Ising model on the triangular bilayer, with J₁, J₁′, J₂, J₃, J₄′ and J₅

The infinite triangular bilayer consists of the integer points (x, y, z) with z = 0 or 1, with metric R² = x² + xy + y² + z². Each site has a spin σ = ±1, and H = Σ J σᵢσⱼ, counting each pair once, with couplings labelled by symmetry class.

class | R² | example | pairs per site
1 | 1 | (0,0,0) to (1,0,0), Δz = 0 | 3
1′ | 1 | (0,0,0) to (0,0,1), Δz = ±1 | 1/2
2 | 2 | (0,0,0) to (1,0,1) | 3
3 | 3 | (0,0,0) to (1,1,0) | 3
4′ | 4 | (0,0,0) to (1,1,1), Δz = ±1 | 3
5 | 5 | (0,0,0) to (2,0,1) | 3

Bound the ground-state energy per site, E₀, for (J₁, J₁′, J₂, J₃, J₄′, J₅) = (12, −3, 4, 2, 1, 2), (−6, 2, 2, 3, −4, 2), (4, −4, 3, 3, 4, 3), (12, 1, 5, 1, −1, 3) and (10, 6, −5, 1, −6, −6).

With spatial averages C = ⟨σᵢσⱼ⟩, the energy per site is E = 3J₁C₁ + (1/2)J₁′C₁′ + 3J₂C₂ + 3J₃C₃ + 3J₄′C₄′ + 3J₅C₅. An inequality that holds in every state of a small cluster can be averaged over all the cluster's symmetry images. That makes it a linear constraint on these moments in any configuration, periodic or not. Below, a, b, c, … are the values on a cluster's sites, in order, and brackets give the classes of their pairs. Each step adds a constraint that the last optimum violates, and minimizes E again. The steps were picked from a wider search, with the final certificate known.

For (12, −3, 4, 2, 1, 2), E = 36C₁ − (3/2)C₁′ + 12C₂ + 6C₃ + 3C₄′ + 6C₅. Term by term, E ≥ −129/2 at the moments (C₁, C₁′, C₂, C₃, C₄′, C₅) = (−1, 1, −1, −1, −1, −1).
On the equilateral triangle a (0,0,0), b (1,0,0), c (0,1,0) [all pairs in class 1], ⟨(a+b+c)²⟩ = 3 + 6C₁ ≥ 1, as the sum is odd, so L₁ = 1 + 3C₁ ≥ 0. It was −2 at the last optimum; now linear programming gives E ≥ −81/2 at (−1/3, 1, −1, −1, −1, −1).
On the triangle a (0,0,0), b (1,0,0), c (2,0,1) [ab in class 1; bc in 2; ac in 5], (a+b+c)² ≥ 1 gives L₂ = 1 + C₁ + C₂ + C₅ ≥ 0. It was −4/3; now E ≥ −65/2 at (−1/3, 1, −1, −1, −1, 1/3).
On (0,0,0), (0,1,0), (1,0,1) [ab in 1; ac, bc in 2], (a+b+c)² ≥ 1 gives L₃ = 1 + C₁ + 2C₂ ≥ 0. It was −4/3; now E ≥ −57/2 at (−1/3, 1, −1/3, −1, −1, −1/3).
On (2,0,0), (0,1,0), (1,2,0) [all pairs in class 3], (a+b+c)² ≥ 1 gives L₄ = 1 + 3C₃ ≥ 0. It was −2; now E ≥ −49/2 at (−1/3, 1, −1/3, −1/3, −1, −1/3).
On (0,1,0), (1,2,0), (2,0,1) [ab in 3; ac, bc in 4′], (a+b+c)² ≥ 1 gives L₅ = 1 + C₃ + 2C₄′ ≥ 0. It was −4/3; now E ≥ −45/2 at (−1/3, 1, −1/3, −1/3, −1/3, −1/3).
On a (0,0,0), b (1,0,0), c (0,1,0), d (1,1,0), e (2,0,1) [ab, ac, bc, bd, cd in 1; be, de in 2; ad in 3; ce in 4′; ae in 5], ⟨(a+b+c+d+e)²⟩ = 5 + 10C₁ + 4C₂ + 2C₃ + 2C₄′ + 2C₅ ≥ 1, so L₆ = 2 + 5C₁ + 2C₂ + C₃ + C₄′ + C₅ ≥ 0. It was −4/3; now E ≥ −37/2 at (−1/3, 1, −1/3, −1/3, 1, −1/3).
On (0,0,0), (1,1,0), (0,0,1) [ac in 1′; ab in 3; bc in 4′], (a+b−c)² ≥ 1 gives L₇ = 1 − C₁′ + C₃ − C₄′ ≥ 0. It was −4/3; now E ≥ −33/2 at (−1/3, 1, −1/3, 1/3, 1/3, −1/3).
The certificate is E + 33/2 = (15/4)L₁ + (3/2)L₂ + (3/4)L₃ + (9/2)L₆ + (3/2)L₇, in which no term is negative. From above, a search of periodic cells suggests σ = −1 only where x − y ≡ 0, 1 mod 4 (8-site cell). Per cell 16 of 24, 0 of 4, 16 of 24, 8 of 24, 8 of 24 and 16 of 24 pairs are antiparallel, which matches the optimum, so E₀ = −33/2.
Relative to the ordering energy (a uniformly random configuration’s energy minus this one’s), 33/2, the gap went 291%, 145%, 97%, 73%, 48%, 36%, 12%, 0, and dropping one constraint reopens it to 36% (L₁), 6.1% (L₂), 6.1% (L₃), 36% (L₆) or 12% (L₇). For general couplings the multipliers are (4J₁ − 2J₂ − 7J₃ − 7J₄′ − 2J₅)/4 on L₁, (6J₅ − 3J₃ − 3J₄′)/2 on L₂, (6J₂ − 3J₃ − 3J₄′ − 6J₅)/4 on L₃, (3J₃ + 3J₄′)/2 on L₆, (3J₃ − 3J₄′)/2 on L₇ and (3J₄′ − J₁′ − 3J₃)/2 on (1 − C₁′). Varying J₄′ alone, the proof holds for 1 ≤ J₄′ ≤ 2. Above 2 the structure is beaten by σ = −1 only where y ≡ 0 mod 2 (4-site cell), with moments (−1/3, 1, −1/3, −1/3, −1/3, 1).

For (−6, 2, 2, 3, −4, 2), E = −18C₁ + C₁′ + 6C₂ + 9C₃ − 12C₄′ + 6C₅. With L₁ to L₇, E ≥ −46 at (1, −1, −1, −1/3, 1, −1).
On (0,0,0), (1,0,0), (1,1,0) [ab, bc in 1; ac in 3], (a−b+c)² ≥ 1 gives L₈ = 1 − 2C₁ + C₃ ≥ 0. It was −4/3; now E ≥ −34 at (1, −1, −1, 1, 1, −1).
On (0,0,0), (1,0,0), (1,1,1) [ab in 1; bc in 2; ac in 4′], (b+c−a)² ≥ 1 gives L₉ = 1 − C₁ + C₂ − C₄′ ≥ 0. It was −2; now E ≥ −26 at (1/3, −1, 1/3, −1/3, 1, −1).
On the sites of L₅, (a+b−c)² ≥ 1 gives L₁₀ = 1 + C₃ − 2C₄′ ≥ 0. It was −4/3; now E ≥ −22 at (1, −1, 1, 1, 1, −1).
On (0,0,0), (0,1,0), (2,0,1) [ab in 1; bc in 4′; ac in 5], (a−b+c)² ≥ 1 gives L₁₁ = 1 − C₁ − C₄′ + C₅ ≥ 0. It was −2; now E ≥ −18 at (1/3, −1, −2/3, −1/3, 0, −2/3).
On (0,0,0), (1,1,0), (1,0,1) [ac, bc in 2; ab in 3], (a+b+c)² ≥ 1 gives L₁₂ = 1 + 2C₂ + C₃ ≥ 0. It was −2/3, but (1/3, −1, −1/3, −1/3, 1/3, −1/3) still reaches −18.
On a (1,−1,0), b (0,0,0), c (0,1,0), d (2,0,1), e (1,1,1) [ab, bc, de in 1; ce in 2; ac in 3; ad, be, cd in 4′; ae, bd in 5], ⟨(a−b+c−d+e)²⟩ = 5 − 6C₁ + 2C₂ + 2C₃ − 6C₄′ + 4C₅ ≥ 1, so L₁₃ = 2 − 3C₁ + C₂ + C₃ − 3C₄′ + 2C₅ ≥ 0. It was −4/3; now E ≥ −14 at (1/3, −1, −1/3, −1/3, 1/3, 1/3).
The certificate is E + 14 = 4L₈ + L₉ + L₁₀ + L₁₂ + 3L₁₃ + (1 + C₁′). Take σ = −1 only where y + 2z ≡ 0, 1 mod 4 (8-site cell). Per cell 8 of 24, 4 of 4, 16 of 24, 16 of 24, 8 of 24 and 8 of 24 pairs are antiparallel, which matches the optimum, so E₀ = −14.
Relative to the ordering energy, 14, the gap went 229%, 143%, 86%, 57%, 29%, 29%, 0, and dropping one constraint reopens it to 29% (L₈), 5.7% (L₉) or 29% (L₁₃). Dropping just L₁₀ or L₁₂ costs nothing. As C₄′ = 1/3 + (1/6)L₈ − (1/3)L₉ − (1/3)L₁₀ + (1/6)L₁₂, any configuration within ε of E₀ has 1/3 − (1/3)ε ≤ C₄′ ≤ 1/3 + (1/6)ε.

For (4, −4, 3, 3, 4, 3), E = 12C₁ − 2C₁′ + 9C₂ + 9C₃ + 12C₄′ + 9C₅. With L₁ to L₁₃, E ≥ −55/3 at (−1/9, 1, 1/9, −1/3, −1/3, −1).
On (2,0,0), (0,1,0), (0,0,1) [bc in 2; ab in 3; ac in 5], (a+b+c)² ≥ 1 gives L₁₄ = 1 + C₂ + C₃ + C₅ ≥ 0. It was −2/9; now E ≥ −125/7 at (−1/7, 1, 1/7, −1/7, −3/7, −1).
On the sites of L₁₁, (a+b+c)² ≥ 1 gives L₁₅ = 1 + C₁ + C₄′ + C₅ ≥ 0. It was −4/7; now E ≥ −17 at (0, 1, −1/2, 0, −1/2, −1/2).
On the sites of L₁₃, ⟨(a+b+c+d+e)²⟩ = 5 + 6C₁ + 2C₂ + 2C₃ + 6C₄′ + 4C₅ ≥ 1, so L₁₆ = 2 + 3C₁ + C₂ + C₃ + 3C₄′ + 2C₅ ≥ 0. It was −1; now E ≥ −41/3 at (1/9, 1, −1/3, −1/3, −1/3, −1/3).
On (0,0,0), (1,0,0), (0,0,1) [ab in 1; ac in 1′; bc in 2], (b+c−a)² ≥ 1 gives L₁₇ = 1 − C₁ − C₁′ + C₂ ≥ 0. It was −4/9; now E ≥ −119/9 at (−1/9, 7/9, −1/3, −1/3, −1/9, −1/3).
On a (2,0,0), b (0,1,0), c (1,1,0), d (1,2,0), e (1,0,1), f (2,1,1), g (0,2,1) [ac, bc, cd in 1; ae, af, be, bg, ce, cf, cg, df, dg in 2; ab, ad, bd, ef, eg, fg in 3; ag, bf, de in 5], ⟨(a+b+c+d+e+f+g)²⟩ = 7 + 6C₁ + 18C₂ + 12C₃ + 6C₅ ≥ 1, so L₁₈ = 1 + C₁ + 3C₂ + 2C₃ + C₅ ≥ 0. It was −10/9; now E ≥ −12 at (0, 1, 0, −1/3, −1/3, −1/3).
The certificate is E + 12 = (5/8)L₄ + (3/8)L₅ + (15/4)L₁₆ + (3/4)L₁₇ + (3/2)L₁₈ + (5/4)(1 − C₁′). Take σ = −1 only where 2x − y ≡ 0, 1, 2, 3 mod 8 (16-site cell). Per cell 24 of 48, 0 of 8, 24 of 48, 32 of 48, 32 of 48 and 32 of 48 pairs are antiparallel, which matches the optimum, so E₀ = −12.
Relative to the ordering energy, 12, the gap went 53%, 49%, 42%, 14%, 10%, 0, and dropping one constraint reopens it to 1.9% (L₅), 22% (L₁₆), 1.2% (L₁₇) or 10% (L₁₈). Dropping just L₄ costs nothing. The simpler choice of σ = −1 only where 2x − y ≡ 0, 1, 4 mod 6 (12-site cell) has moments (−1/9, 1, −1/9, −1/3, −1/3, 1/9), so the certificate's nonzero term is L₁₆ = 4/9, and it lies (15/4)·(4/9) = 5/3 above the lower bound.

For (12, 1, 5, 1, −1, 3), E = 36C₁ + (1/2)C₁′ + 15C₂ + 3C₃ − 3C₄′ + 9C₅. With L₁ to L₁₈, E ≥ −43/2 at (−1/3, −1, −1/3, 1/3, 2/3, −1/3).
On the sites of L₁₇, (a+b+c)² ≥ 1 gives L₁₉ = 1 + C₁ + C₁′ + C₂ ≥ 0. It was −2/3; now E ≥ −127/6 at (−1/3, −1/3, −1/3, 1/3, 2/3, −1/3).
On a (0,0,0), b (1,0,0), c (0,1,0), d (0,0,1), e (1,0,1) [ab, ac, bc, de in 1; ad, be in 1′; ae, bd, cd, ce in 2], ⟨(a+b+c+d+e)²⟩ = 5 + 8C₁ + 4C₁′ + 8C₂ ≥ 1, so L₂₀ = 1 + 2C₁ + C₁′ + 2C₂ ≥ 0. It was −2/3; now E ≥ −125/6 at (−1/3, 1/3, −1/3, 1/3, 2/3, −1/3).
On a (1,−1,0), b (−1,0,0), c (0,0,0), d (0,1,0), e (0,−1,1), f (0,0,1), g (1,0,1), k (−1,1,1) [ac, bc, cd, ef, fg, fk in 1; cf in 1′; ae, af, ag, be, bf, bk, ce, cg, ck, df, dg, dk in 2; ab, ad, bd, eg, ek, gk in 3; ak, bg, de in 5], ⟨(a+b+c+d+e+2f+g+k)²⟩ = 11 + 18C₁ + 4C₁′ + 30C₂ + 12C₃ + 6C₅ ≥ 1, so L₂₁ = 5 + 9C₁ + 2C₁′ + 15C₂ + 6C₃ + 3C₅ ≥ 0. It was −4/3; now E ≥ −41/2 at (−1/3, 1/3, −1/3, 5/9, 7/9, −1/3).
The certificate is E + 41/2 = 8L₁ + (33/4)L₂ + (3/2)L₃ + (3/2)L₁₀ + (1/4)L₂₁. Take σ = −1 only where x − y + 3z ≡ 0, 1, 3 mod 6 (12-site cell). Per cell 24 of 36, 2 of 6, 24 of 36, 8 of 36, 4 of 36 and 24 of 36 pairs are antiparallel, which matches the optimum, so E₀ = −41/2.
Relative to the ordering energy, 41/2, the gap went 4.9%, 3.3%, 1.6%, 0, and dropping one constraint reopens it to 49% (L₁), 16% (L₂), 2.3% (L₃), 1.3% (L₁₀) or 1.6% (L₂₁). For general couplings the multipliers are (6J₁ − J₁′ − 3J₂ + 2J₃ + J₄′ − 3J₅)/6 on L₁, (12J₅ − 6J₃ − 3J₄′)/4 on L₂, (3J₂ − J₁′ − 4J₃ − 2J₄′ − 3J₅)/2 on L₃, −3J₄′/2 on L₁₀, (J₁′ − 2J₃ − J₄′)/2 on L₂₀ and (2J₃ + J₄′)/4 on L₂₁. Varying J₃ alone, the proof holds for 1/2 ≤ J₃ ≤ 1.

For (10, 6, −5, 1, −6, −6), E = 30C₁ + 3C₁′ − 15C₂ + 3C₃ − 18C₄′ − 18C₅. With L₁ to L₂₁, E ≥ −61 at (−1/3, −1, 1, 1, 1, 1).
On the sites of L₁₁, (a+b−c)² ≥ 1 gives L₂₂ = 1 + C₁ − C₄′ − C₅ ≥ 0. It was −4/3; now E ≥ −41 at (−1/3, −1, 1, −1/3, 1/3, 1/3).
On the sites of L₃, (a+b−c)² ≥ 1 gives L₂₃ = 1 + C₁ − 2C₂ ≥ 0. It was −4/3; now E ≥ −31 at (−1/3, −1, 1/3, −1/3, 1/3, 1/3).
On a (0,−1,0), b (−1,0,0), c (0,0,0), d (1,0,1), e (0,1,1) [ab, ac, bc, de in 1; cd, ce in 2; ad, be in 4′; ae, bd in 5], ⟨(a+b+c−d−e)²⟩ = 5 + 8C₁ − 4C₂ − 4C₄′ − 4C₅ ≥ 1, so L₂₄ = 1 + 2C₁ − C₂ − C₄′ − C₅ ≥ 0. It was −2/3; now E ≥ −23 at (1/3, −1, 1/3, −1/3, 1/3, 1).
On a (1,0,0), b (0,1,0), c (1,1,0), d (0,2,0), e (2,0,1), f (2,1,1), g (1,2,1), add these lines, whose means follow the arrows:
  ab + ac + bc + bd + cd + ef + fg → 7C₁
  −(ae + ce + cf + cg + dg) → −5C₂
  ad + eg → 2C₃
  −(af + be + bg + df) → −4C₄′
  −(ag + bf + de) → −3C₅
Over 2⁷ states the least sum is −3, so L₂₅ = 3 + 7C₁ − 5C₂ + 2C₃ − 4C₄′ − 3C₅ ≥ 0. It was −4/3; now E ≥ −21 at (0, −1, 0, 0, 0, 1).
On a (0,0,0), b (1,0,0), c (2,0,0), d (0,1,0), e (1,1,0), f (0,2,0), g (0,0,1), k (1,0,1), l (2,0,1), m (0,1,1), o (1,1,1), p (0,2,1), add:
  ab + ad + bc + ce + df + ef + gk + gm + kl + lo + mp + op → 12C₁
  4(ag + cl + fp) + 2(bk + dm + eo) → 18C₁′
  ak + am + bg + bl + ck + co + dg + dp + el + ep + fm + fo → 12C₂
  −3(ae + bf + cd + go + kp + lm) → −18C₃
  −3(ao + bp + cm + dl + eg + fk) → −18C₄′
  −6(al + ap + cg + cp + fg + fl) → −36C₅
Over 2¹² states the least sum is −30, so L₂₆ = 5 + 2C₁ + 3C₁′ + 2C₂ − 3C₃ − 3C₄′ − 6C₅ ≥ 0. It was −4; now E ≥ −825/47 at (−41/141, 5/47, −37/141, −13/47, −15/47, 1).
On a (0,0,0), b (1,0,0), c (2,0,0), d (0,1,0), e (1,1,0), f (2,1,0), g (0,2,0), k (1,2,0), l (0,0,1), m (1,0,1), o (2,0,1), p (0,1,1), r (0,2,1), add:
  2(bc + cf + dg + ef + ek + fk + gk + mo + pr) + be + ce + de + eg → 22C₁
  2(co + gr) + bm + dp → 6C₁′
  bo + cm + dr + gp − (bp + dm + em + eo + ep + er) → −2C₂
  bf + dk − (bg + cd + mr + op) → −2C₃
  −(fm + kp) − 2(br + cp + do + fr + gm + ko) → −14C₄′
  −2(ao + ar + cl + fp + gl + km) − 3(cr + go) → −18C₅
Over 2¹³ states the least sum is −16, so L₂₇ = 8 + 11C₁ + 3C₁′ − C₂ − C₃ − 7C₄′ − 9C₅ ≥ 0. It was −52/47; now E ≥ −17 at (−1/3, −1, 1/3, 1/3, −1/3, 1/3).
The certificate is E + 17 = 3L₂₄ + (5/2)L₂₅ + (1/2)L₂₆ + (1/2)L₂₇. Take σ = −1 only where x − y + 2z ≡ 0, 1 mod 4 (8-site cell). Per cell 16 of 24, 4 of 4, 8 of 24, 8 of 24, 16 of 24 and 8 of 24 pairs are antiparallel, which matches the optimum, so E₀ = −17.
Relative to the ordering energy, 17, the gap went 259%, 141%, 82%, 35%, 24%, 3.3%, 0, and dropping one constraint reopens it to 8.8% (L₂₄), 29% (L₂₅), 12% (L₂₆) or 3.3% (L₂₇). The simpler choice of σ = −1 only where y ≡ 0 mod 2 (4-site cell) has moments (−1/3, 1, −1/3, −1/3, −1/3, 1), so the certificate's nonzero terms are L₂₆ = 8/3 and L₂₇ = 4/3, and it lies (1/2)·(8/3) + (1/2)·(4/3) = 2 above the lower bound.

The searches whose results were kept took 2 s.